An image state outside a metal in a pressing field and a parallel magnetic field

The image charge is 1, and its plane lies β = 1 behind the wall, so v = 0.25/(z + 1). In atomic units H = −½ d²/dz² + V on the continuum z > 0, with a hard wall at 0 and V = −v + 0.001z + 0.00005z², for B = 0.01 and an orbit centred on the wall. Enclose E, the second level.

Bounds are rounded outwards (lower ones down, upper ones up), and coefficients so as to lower each tangent and raise the parabola. Gaps and percentages come from the printed numbers.

Near 0, v ≈ 0.25 − 0.25z, and far out v ≈ 0.25/z − 0.25/z². Since V ≥ −0.25/z, the Coulomb level with one node, n = 2, gives E ≥ −0.25²/(2·2²) = −1/128. V is convex in 1/z, so it lies above its tangent at z = 10, 0.03293 − 0.4067/z. Hence E ≥ 0.03293 − 0.4067²/(2·2²) ≥ 0.01225. V is concave in z², so it lies below the parabola −0.01544 + 0.0001159z² that touches at z = 15. Its frequency is ω = √0.0002318, so E ≤ −0.01544 + 3.5ω ≤ 0.03785.

Some values, each from the unrounded v:
z | z·v | V | tangent | parabola
0.4 | 0.0714 | −0.178 | −0.984 | −0.0154
1 | 0.125 | −0.124 | −0.374 | −0.0153
3 | 0.188 | −0.0591 | −0.103 | −0.0144
7 | 0.219 | −0.0218 | −0.0252 | −0.00976
10 | 0.227 | −0.00773 | −0.00774 | −0.00385
20 | 0.238 | 0.0281 | 0.0126 | 0.0309
30 | 0.242 | 0.0669 | 0.0194 | 0.0889
70 | 0.246 | 0.311 | 0.0271 | 0.552

Temple's E ≥ ⟨H⟩ − variance/(ρ − ⟨H⟩) needs a floor ρ under all but two levels. The tangent at z = 13, with n = 3, gives 0.05007 − 0.6043²/(2·3²) ≥ 0.02978. Counting nodes in a staircase below V gives ρ = 0.0551.

Lehmann's and Ritz's bounds from z (1 + αz)exp(−αz), with a geometric sequence of α chosen afresh in each row. The moments (uncertified) are Ritz's, and the variance is that of the mixture with the highest Temple bound. Gaps are relative to the last ⟨v⟩.
functions | first α | ratio | ⟨z⟩ | ⟨v⟩ | variance | lower | upper | gap/⟨v⟩ | seconds, given the α
2 | 0.24 | 1.2 | 14.2 | 0.0248 | 9.8e-5 | 0.0256 | 0.0296 | 0.17 | 0.02
3 | 0.28 | 1.2 | 13.8 | 0.0241 | 4.6e-5 | 0.0268 | 0.0285 | 0.071 | 0.02
4 | 0.3 | 1.2 | 13.8 | 0.0238 | 1.2e-5 | 0.02782 | 0.02827 | 0.019 | 0.02
6 | 0.2 | 1.2 | 13.5 | 0.0241 | 4.0e-6 | 0.02794 | 0.02806 | 0.0050 | 0.02
9 | 0.2 | 1.2 | 13.5 | 0.0240 | 1.0e-6 | 0.0280257 | 0.0280344 | 3.6e-4 | 0.04
13 | 0.2 | 1.2 | 13.5 | 0.0240 | 2.8e-8 | 0.02803172 | 0.02803254 | 3.4e-5 | 0.06
18 | 0.09 | 1.2 | 13.5 | 0.0240 | 1.4e-9 | 0.028032419 | 0.028032467 | 2.0e-6 | 0.08

So 0.028032419 ≤ E ≤ 0.028032467. Half of the variance comes from z < 13 with two functions, and from z < 21 with 18. Relative to ⟨v⟩, the earlier lower bounds fall short of the best upper one by 149% (Coulomb) and 66% (tangent).

Varying the pressing field:
the pressing field | tangent | parabola | lower | upper
0.00035 | 0.00533 | 0.02761 | 0.018958 | 0.018960
0.0007 | 0.00919 | 0.03321 | 0.023915 | 0.023916
0.001 | 0.01225 | 0.03785 | 0.028032 | 0.028033
0.0014 | 0.01614 | 0.04385 | 0.033354 | 0.033355
0.0028 | 0.02876 | 0.06325 | 0.050761 | 0.050763